The vertical singlet–triplet gap of trans-urocanic acid, by partitioning

trans-Urocanic acid, C₆H₆N₂O₂, has the SMILES OC(=O)/C=C/c1c[nH]cn1, whose order numbers its heavy atoms. It is held planar, with these (y, z) in Å: O1 (1.07, 3.80), C2 (0.01, 2.95), O3 (−1.14, 3.36), C4 (0.44, 1.55), C5 (−0.48, 0.56), C6 (−0.18, −0.85), C7 (−1.09, −1.90), N8 (−0.33, −3.04), C9 (0.99, −2.66), N10 (1.11, −1.36), H on O1 (0.69, 4.70). The other hydrogens lie on the outer bisectors, with C–H = 1.09 Å and N–H = 1.01 Å. Ĥ is the Coulomb Hamiltonian of 8 of its 12 valence π electrons (64 electrons in all are frozen) in 8 orbitals: π₃² π₄² π₅² π₆² of Hartree–Fock (RHF) in 6-31G, and the 4 virtual π combinations closest to the STO-3G space. Its rounded integrals define a finite-basis problem, not the continuum one. Energies are in mEh, with totals counted from E(RHF) = −489.098 Eh. The Fock levels are π₃ −476 (43% on O1), π₄ −447 (26% on N8), π₅ −392 (33% on N10), π₆ −313 (27% on C4), π₇ 144 (28% on C5), π₈ 244 (41% on C9), π₉ 298 (30% on C2) and π₁₀ 403 (27% on C5). Percentages are uncertified weights of orbitals on atoms and, below, of vectors in excitations i → a of the RHF determinant (only the largest are listed). The active orbitals are then relaxed to minimize the mean energy of the two states below (CASSCF), and keep their names.

Bound G = E(triplet) − E(singlet) between the lowest states of each spin in these orbitals (labels in Cs), from growing sets of perturbatively selected configurations. Bounds are rounded outwards. Widths are taken from the printed bounds; other table entries, intermediate steps and diagnostics use unrounded values.

As an exception, the bounds on G come from the printed bounds on the two energies. The Ritz bound U is rounded up.

Each set starts from the heaviest configuration in its spin's lowest state, as found by an untimed diagonalization. The kept configurations give a Ritz bound U, with residual r. Replacing Ĥ's block among the others by anything smaller gives a lower bound, as a small Schur complement. Two choices are a flat floor q, and a scaled diagonal U + κ(D − U), with D each configuration's mean energy. The best q and κ are found from that whole block, and proved by Cholesky factorizations. For small r, the scaled bound is usually about U − e₂/κ, where e₂ = Σr²/(D − U) is the second-order correction.

The singlet (1764 ¹A′ states) starts from RHF's occupations. Its largest second-order terms are 5.07 (π₅² → π₈²), 4.35 (π₆² → π₇²) and 2.53 (π₃ π₄ → π₇ π₉). With a residual norm of 250.64 and q = 160, the flat bound is 80.96 − √(79.04² + 250.64²) ≈ −181.9.
kept | ms | U | ‖r‖ | q | flat bound | e₂ | κ | scaled bound | state that limits κ
1 | 1600 | 2.0 | 251 | 160 | −181.9 | 68.9 | 0.25 | −158.0 | 17% π₆² → π₇²
6 | 1700 | −11.0 | 238 | 177 | −176.8 | 59.1 | 0.32 | −143.5 | 14% π₆ → π₈
29 | 1500 | −39.5 | 191 | 191 | −154.8 | 33.3 | 0.41 | −112.8 | 7.8% π₆ → π₈
107 | 1500 | −72.1 | 99.4 | 287 | −106.1 | 6.20 | 0.49 | −86.4 | 8.4% π₃ π₆ → π₇ π₈
313 | 1600 | −77.3 | 63.9 | 309 | −90.8 | 2.23 | 0.54 | −81.9 | 5.0% π₃ π₅ π₆ → π₇² π₉
795 | 2800 | −79.55 | 27.0 | 330 | −81.91 | 0.356 | 0.63 | −80.17 | 3.6% π₃ π₅ π₆ → π₇² π₈
With 313 kept, the scaled bound is 1.9 under the uncertified −79.955, and the flat one 11. Plain U − e₂ is no bound: with 1 kept it gives −66.9, above that −79.955.

The triplet (2352 ³A′ states) starts from π₆ → π₇. Left outside is a state that is 28% π₅ → π₇, too low for a useful κ. With a residual norm of 244.85 and q = 107, the flat bound is 138.57 − √(31.57² + 244.85²) ≈ −108.4.
kept | ms | U | ‖r‖ | q | flat bound | e₂ | κ | scaled bound | state that limits κ
1 | 1800 | 170.2 | 245 | 107 | −108.4 | – | – | – | 28% π₅ → π₇
7 | 4200 | 128.8 | 234 | 206 | −73.8 | 72.8 | 0.19 | −44.6 | 9.6% π₄ → π₈
33 | 4200 | 92.8 | 205 | 328 | −29.6 | 41.0 | 0.36 | −0.8 | 6.7% π₄ π₆ → π₇ π₈
131 | 4400 | 66.7 | 151 | 374 | −6.7 | 19.7 | 0.41 | 16.7 | 14% π₄ π₅ → π₇ π₈
403 | 4300 | 49.4 | 93.7 | 474 | 24.0 | 6.07 | 0.51 | 35.7 | 4.4% π₃ π₄ π₅ π₆ → π₇² π₈ π₉
1064 | 8200 | 43.4 | 45.6 | 687 | 39.6 | 1.15 | 0.62 | 41.3 | 3.0% π₃ π₄² π₅ → π₇ π₈ π₉²
With 403 kept, the scaled bound is 6.4 under the uncertified 42.056, and the flat one 18. Plain U − e₂ is no bound: with 7 kept it gives 56.0, above that 42.056. Ignoring the signs outside the kept 403, as Gershgorin's discs do, would cut κ from 0.51 to −1.38.

Row by row, with the better lower bound, G lies in [−110.4, 328.2], [−33.6, 272.3], [38.7, 205.6], [88.8, 153.1], [113.0, 131.3] and [120.85, 123.57]. The last is [3.288, 3.363] eV, with a width of 2.2% of the uncertified |G| = 122.0 mEh. In this space the singlet is lower, as row 3 is the first to show.